Local energies of the spin-½ Ising dimerized J₁–J₂ chain with a field along x

Each cell n ∈ ℤ has spins aₙ and bₙ of length ½ (ħ = 1), and

H = Σₙ [aᶻₙbᶻₙ + 2 bᶻₙaᶻₙ₊₁ + 0.25 (aᶻₙaᶻₙ₊₁ + bᶻₙbᶻₙ₊₁) − 0.75 (aˣₙ + bˣₙ)].

Bound the ground-state energy per cell, e, by Barta's inequality with Jastrow functions.

Bounds are rounded outwards (lower ones down, upper ones and ⟨H⟩ up), but a fraction's decimal after ≈ is rounded to the nearest. Gaps come from the printed bounds.

No off-diagonal element in the z basis is positive. The ground state is then nonnegative, so for any ψ > 0, e is an average of the local energy Hψ/ψ per cell over configurations, and at least its minimum. A pattern lists the sites in the order a₁, b₁, a₂, … and repeats.

For ψ = 1 the local energy is 0.125 on ↑↑, −1.375 on ↑↓, −0.75 on ↑↑↑↓, −1.125 on ↑↑↓↓ and −29/24 on ↑↑↓↑↓↓, and a search of all patterns finds nothing lower than −1.375.

For ψ = Πₙ u^(2 aᶻₙbᶻₙ) v^(2 bᶻₙaᶻₙ₊₁), lowering aᶻₙ multiplies ψ by u^(−2bᶻₙ) v^(−2bᶻₙ₋₁); lowering bᶻₙ, by u^(−2aᶻₙ) v^(−2aᶻₙ₊₁) (with the values before the move).

pattern | local energy | at u = 3/4, v = 4/7
↑↑ | 0.875 − 0.75u⁻¹v⁻¹ | −0.8750
↑↓ | −0.625 − 0.75uv | −0.9464
↑↑↑↓ | −0.1875(u⁻¹v⁻¹ + u⁻¹v + uv⁻¹ + uv) | −0.9068
↑↑↓↓ | −0.375 − 0.75u⁻¹v | −0.9464
↑↑↓↑↓↓ | −11/24 − 0.5u⁻¹v − 0.25uv | −0.9464

Each piece of the local energy depends on at most three consecutive spins, so a configuration is a path through overlapping words, and the lowest is a cycle. The table shows a few, including the lowest from a search of them all, the pattern ↑↓, so e ≥ −53/56 ≈ −0.9464.

A matrix-product state of bond dimension 16 gives e ≤ −0.927163. Each row below optimizes one factor for every product of z components of its type and of even degree. Distances count places in the order above. The factors printed above were simplified, so a row of the same type can do better. A gap is the distance to −0.927163 as a fraction of |e| ≈ 0.927163.

products | factors | e ≥ | gap | some lowest patterns | ⟨H⟩ in ψ | time
pairs, distance ≤ 1 | 2 | −0.9357 | 0.92% | ↑↑, ↑↓, ↓↑ | −0.92693 | 0.01 s
pairs, distance ≤ 2 | 4 | −0.9305 | 0.36% | ↑↓, ↓↑, ↑↑↓↓ | −0.92713 | 0.01 s
pairs, distance ≤ 3 | 6 | −0.9289 | 0.19% | ↑↓, ↓↑, ↑↑↑↓ | −0.92715 | 0.04 s
pairs, distance ≤ 4 | 8 | −0.9284 | 0.13% | ↑↓, ↓↑, ↑↑↓↓ | −0.92715 | 0.05 s
pairs, distance ≤ 5 | 10 | −0.92817 | 0.11% | ↑↓, ↓↑, ↑↑↑↓↑↓ | −0.92715 | 0.1 s
pairs, distance ≤ 6 | 12 | −0.92811 | 0.10% | ↑↓, ↓↑, ↑↑↓↑↓↓ | not computed | 0.4 s
degree ≤ 4, distance ≤ 3 | 8 | −0.9287 | 0.17% | ↑↑, ↑↓, ↓↑ | −0.92715 | 0.04 s
degree ≤ 4, distance ≤ 4 | 16 | −0.92773 | 0.061% | ↑↓, ↓↑, ↑↑↓↓ | −0.92716 | 0.07 s

So local energies and that state give −0.92773 ≤ e ≤ −0.927163. The lower bound comes from the optimized factors of the row “degree ≤ 4, distance ≤ 4”, by a separate certificate that is not printed. For comparison, locally translation-invariant density matrices on seven spins give e ≥ −0.927242 (0.3 s), a gap of 0.000079, which is 7.2 times narrower than the 0.000567 of local energies. Altogether, with those density matrices, −0.927242 ≤ e ≤ −0.927163.